A particle in a convex heptagon

The vertices are A(7, 0), B(10, 1), C(7, 7), D(6, 8), E(2, 9), F(0, 5) and G(0, 1). Bound the lowest eigenvalue λ of the continuum −∇² with hard walls.

Bounds are rounded outwards (lower ones down, upper ones up), and mean energies are rounded up. Gaps and errors come from the printed bounds.

Each side has a linear function d that vanishes on it, and a point's distance from it is d/|∇d|.

side | function | length | value at (4, 4) | length/distance
AB | d₁ = 3y + 7 − x | √10 | 15 | 2/3
BC | d₂ = 21 − 2x − y | 3√5 | 9 | 5/3
CD | d₃ = 14 − x − y | √2 | 6 | 1/3
DE | d₄ = 38 − x − 4y | √17 | 18 | 17/18
EF | d₅ = 2x + 5 − y | 2√5 | 9 | 10/9
FG | d₆ = x | 4 | 4 | 1
GA | d₇ = x + 7y − 7 | 5√2 | 25 | 2

The area is S = 62.5, the perimeter P = 30.951, and the last column adds up to Q = 7.7222. As 15d₂ + 13d₅ + 4d₇ = 352, the inradius is R ≤ 352/(15√5 + 13√5 + 20√2) ≤ 3.873. With j = 2.4048255… the first zero of J₀, the classical inequalities for convex regions give:

name | inequality | bound
Hersch | λ ≥ (π/2R)² | 0.1644
Makai | λ ≥ (πP/4S)² | 0.1512
Faber–Krahn | λ ≥ πj²/S | 0.2906
Pólya–Szegő | λ ≤ j²Q/2S | 0.3573
Pólya | λ ≤ (πP/2S)² | 0.6052

Next, |∇ψ|² = (8/9)(∂yψ)² + (1/18)(3∂xψ − ∂yψ)² + (1/18)(3∂xψ + ∂yψ)². The longest chords in these directions are (58/7)×(0, 1) (between E and (2, 5/7)), (10/3)×(3, −1) (between B and (0, 13/3)) and (20/7)×(3, 1) (between G and (60/7, 27/7)). On a chord t×v, the squared derivative along v costs at least π²/t², so λ ≥ π²(98/7569 + 1/200 + 49/7200) ≥ 0.2443.

Barta's bound is the infimum of −∇²φ/φ for a positive φ. With φ = d₁^0.1 d₂^0.8 d₃^0.1 d₄^0.4 d₅^0.5 d₆^0.5 d₇^0.9 that ratio is

0.9/d₁² + 0.8/d₂² + 0.18/d₃² + 4.08/d₄² + 1.25/d₅² + 0.25/d₆² + 4.5/d₇² + 0.16/(d₁d₂) + 0.04/(d₁d₃) + 0.88/(d₁d₄) + 0.5/(d₁d₅) + 0.1/(d₁d₆) − 3.6/(d₁d₇) − 0.48/(d₂d₃) − 3.84/(d₂d₄) + 2.4/(d₂d₅) + 1.6/(d₂d₆) + 12.96/(d₂d₇) − 0.4/(d₃d₄) + 0.1/(d₃d₅) + 0.1/(d₃d₆) + 1.44/(d₃d₇) − 0.8/(d₄d₅) + 0.4/(d₄d₆) + 20.88/(d₄d₇) − 1/(d₅d₆) + 4.5/(d₅d₇) − 0.9/(d₆d₇).

Exact Bernstein coefficients on 17 triangles show it to be at least 0.21. At (3.9, 4.3), where d = (16, 8.9, 5.8, 16.9, 8.5, 3.9, 27), it is 0.2106. This bound is below Faber–Krahn's.

Crouzeix–Raviart elements prove λ₂ ≥ 0.712, so Temple's bound is mean − variance/(0.712 − mean). The trial states are d₁d₂d₃d₄d₅d₆d₇ times a polynomial. The mean energy and variance below belong to the polynomial that is best for Temple, and Rayleigh's upper bound has its own.

degree | terms | mean | variance | Temple | Rayleigh | gap/Rayleigh | time
0 | 1 | 0.3609 | 0.0740 | 0.1501 | 0.3609 | 58% | 8 ms
1 | 3 | 0.3615 | 0.07266 | 0.1541 | 0.3482 | 56% | 9 ms
2 | 6 | 0.3522 | 0.06616 | 0.1683 | 0.3340 | 50% | 10 ms
4 | 15 | 0.3557 | 0.05358 | 0.2053 | 0.3242 | 37% | 20 ms
6 | 28 | 0.3510 | 0.04586 | 0.2239 | 0.3210 | 30% | 30 ms
8 | 45 | 0.3494 | 0.040034 | 0.2389 | 0.3198 | 25% | 50 ms

Lehmann–Goerisch with 971 quintic finite-element functions gives 0.3185501 ≤ λ ≤ 0.3185503. Measured from the latter, Temple's error at degree 8 is about 64 times Rayleigh's. At C, with 161.6°, ψ grows as r^1.11, but these polynomials as r².